Gap of a valence-bond solid of spins 2, 3/2 and 5/2

An infinite chain repeats the sites A, B, C, D, of spins 2, 3/2, 2, 5/2. H = Σhᵢ has P(7/2) on AB, P(5/2) + 3P(7/2) on BC, P(7/2) + 3P(9/2) on CD and P(5/2) + 3P(7/2) + 9P(9/2) on DA, where P(J) projects two neighbours on total spin J. Bound the bulk gap Δ.

All bounds are rounded outwards (lower ones down, upper ones up). The percentage width comes from the printed bounds, as does the percentage after “at least”, which is rounded down.

The ground state Ω has n = 1, 2, 2, 3 spin-½ singlets on AB, BC, CD, DA, which caps J at 5/2, 3/2, 5/2, 3/2, and is unique by the AKLT argument. With x = Sᵢ·Sᵢ₊₁:
AB: J = 1/2, 3/2, 5/2, 7/2 has x = −9/2, −3, −1/2, 3, so h = (2x + 9)(x + 3)(2x + 1)/630
BC: J = 1/2, 3/2, 5/2, 7/2 has x = −9/2, −3, −1/2, 3, so h = −(2x + 9)(x + 3)(x − 10)/210
CD: J = 1/2, 3/2, 5/2, 7/2, 9/2 has x = −7, −11/2, −3, 1/2, 5, so h = −(x + 7)(2x + 11)(x + 3)(34x − 305)/90720
DA: J = 1/2, 3/2, 5/2, 7/2, 9/2 has x = −7, −11/2, −3, 1/2, 5, so h = (x + 7)(2x + 11)(10x² − 47x + 525)/15120

Upper bounds. The single mode ΣuᵢSᵢᶻΩ is orthogonal to Ω. Sᵢᶻ raises a bond's total spin J by at most 1, so the bond costs K|uᵢ − uᵢ₊₁|², with K the product of the top J's probability, the mean squared matrix element and the first penalty. Correlations are ⟨SᵢᶻSⱼᶻ⟩ = (Sᵢ+1)(Sⱼ+1)/3 times −n/(n+2) for each bond between.
bond | J: probability | squared element | K | −n/(n+2)
AB | 1/2: 1/4, 3/2: 2/5, 5/2: 7/20 | 5/2 → 7/2: 8/21 | 2/15 | −1/3
BC | 1/2: 1/2, 3/2: 1/2 | 3/2 → 5/2: 7/10 | 7/20 | −1/2
CD | 1/2: 3/10, 3/2: 21/50, 5/2: 7/25 | 5/2 → 7/2: 6/7 | 6/25 | −1/2
DA | 1/2: 8/15, 3/2: 7/15 | 3/2 → 5/2: 6/5 | 14/25 | −3/5
For uᵢ = (−1)ⁱ a cell has energy 77/15 and squared norm 576/19, so Δ ≤ 1463/8640. Optimizing a plane wave that alters Ω's matrix-product tensors on 1, 2, 3 sites (23, 107, 434 parameters, 0.6 s) gives Δ ≤ 0.160, 0.1314, 0.1299 at a phase per cell of 0. On 2 sites, waves with Sᶻ = 0, 1, 2 give 0.1314, 0.1314, 0.380.

On three sites the penalized spins of the two bonds overlap by 6j symbols. The lowest sectors of h₁ + h₂ with several states in which both bonds can be penalized:
sites | total spin | bond spins | overlaps | least nonzero level
ABC | 3/2 | 7/2 × 5/2,7/2 | [[4√3/35,1/35]] | 1225E³ − 6125E² + 8524E − 3528 = 0, E = 0.8015
ABC | 5/2 | 7/2 × 5/2,7/2 | [[9√3/35,4/35]] | 1225E³ − 6125E² + 8284E − 2898 = 0, E = 0.5466
ABC | 7/2 | 7/2 × 5/2,7/2 | [[2√6/7,2/7]] | 49E³ − 245E² + 307E − 63 = 0, E = 0.2541
BCD | 2 | 5/2,7/2 × 7/2 | [[9√3/35], [4/35]] | 1225E³ − 6125E² + 8284E − 2898 = 0, E = 0.5466
BCD | 3 | 5/2,7/2 × 7/2,9/2 | [[19√15/105,√30/21], [4√3/21,√6/42]] | 1470E⁴ − 11760E³ + 30793E² − 27738E + 4374 = 0, E = 0.1980
BCD | 4 | 5/2,7/2 × 7/2,9/2 | [[5√5/21,√154/21], [4√11/21,√70/42]] | 882E³ − 7056E² + 16859E − 11118 = 0, E = 1.086
CDA | 3/2 | 7/2 × 5/2,7/2 | [[9√3/35,4/35]] | 1225E³ − 6125E² + 8284E − 2898 = 0, E = 0.5466
CDA | 5/2 | 7/2,9/2 × 5/2,7/2,9/2 | [[2√3/5,17/45,2√5/63], [√15/14,2√5/63,1/126]] | 0.1778
CDA | 7/2 | 7/2,9/2 × 5/2,7/2,9/2 | [[√6/6,2/3,√110/42], [√165/21,√110/42,1/21]] | 0.9488
DAB | 1 | 5/2 × 7/2 | [[1/√35]] | 35E² − 70E + 34 = 0, E = (35 − √35)/35
DAB | 2 | 5/2,7/2 × 7/2 | [[9√3/35], [4/35]] | 1225E³ − 6125E² + 8284E − 2898 = 0, E = 0.5466
DAB | 3 | 5/2,7/2,9/2 × 7/2 | [[9√30/70], [4√3/21], [√6/42]] | 245E⁴ − 3430E³ + 12531E² − 13882E + 2592 = 0, E = 0.2324
Over all sectors, listed or not, the nonzero levels are at least 0.2541 on ABC; 0.198 on BCD; 0.1777 on CDA; 0.2324 on DAB. As H² ≥ Σ(hᵢ + hᵢ₊₁)² − Σhᵢ², and h² is at most its largest weight times h, H² ≥ γH holds with γ, set by DA, equal to 0.1777 + 0.2324 − 9, which is not positive.

Lower bounds. Let εₘ be the least nonzero level of m consecutive terms with open ends. Terms more than 1 apart commute, so their products are ≥ 0, and ‖h‖ ≤ 9. Squaring the block and adding its translates, as Knabe did, then gives Δ ≥ (mεₘ − 9)/(m − 1), which no length below makes positive. More flexibly, a semidefinite program makes Σᵢⱼhᵢhⱼ/(m − |i − j|) − γΣhᵢ/m + Y⊗1 − 1⊗Y ≥ 0 on the block, where Y acts on the excited states of m − 1 terms, within each total spin. Over all translates Y cancels and only distant products are missing, so H² ≥ γH and Δ ≥ γ.
m | largest matrix | εₘ ≥ | its total spin and sites | unknowns in Y | γ | seconds
2 | 5 | 0.1777 | 5/2, CDA | 8 | fails (≈ −0.66) | 0.05
3 | 16 | 0.1665 | 1, BCDA | 124 | 0.0197 | 0.3
4 | 72 | 0.1527 | 5/2, BCDAB | 1959 | 0.1222 | 3
5 | 312 | 0.1550 | 1/2, ABCDAB | – | not run | 0.7

What mattered at m = 4. Each version of that inequality is limited by a worst block state (uncertified), whose products at distance 0, 1, … add up to about the best γ, in units of its energy. With Y = 0 it has 32, 45, 17, 6% of its energy on successive terms, whereas Y forces equal shares, on average over where the block starts.
version | % of its energy in the leading parts of h | products by distance | γ
Y = 0 | DA(5/2): 42, CD(7/2): 31, AB(7/2): 17, BC(5/2): 6, the rest: 4 | 1.075, −1.282, 0.127, 0.002 | none
no products beyond distance 1 | CD(7/2): 31, DA(5/2): 24, BC(5/2): 21, AB(7/2): 19, the rest: 5 | 1.095, −1.259 | none
full | CD(7/2): 34, DA(5/2): 26, BC(5/2): 20, AB(7/2): 18, the rest: 2 | 1.047, −1.074, 0.146, 0.003 | 0.1222

So 0.1222 ≤ Δ ≤ 0.1299, a width of 5.9% of the upper bound. The bound from the best explicit u above is too high by at least 30%.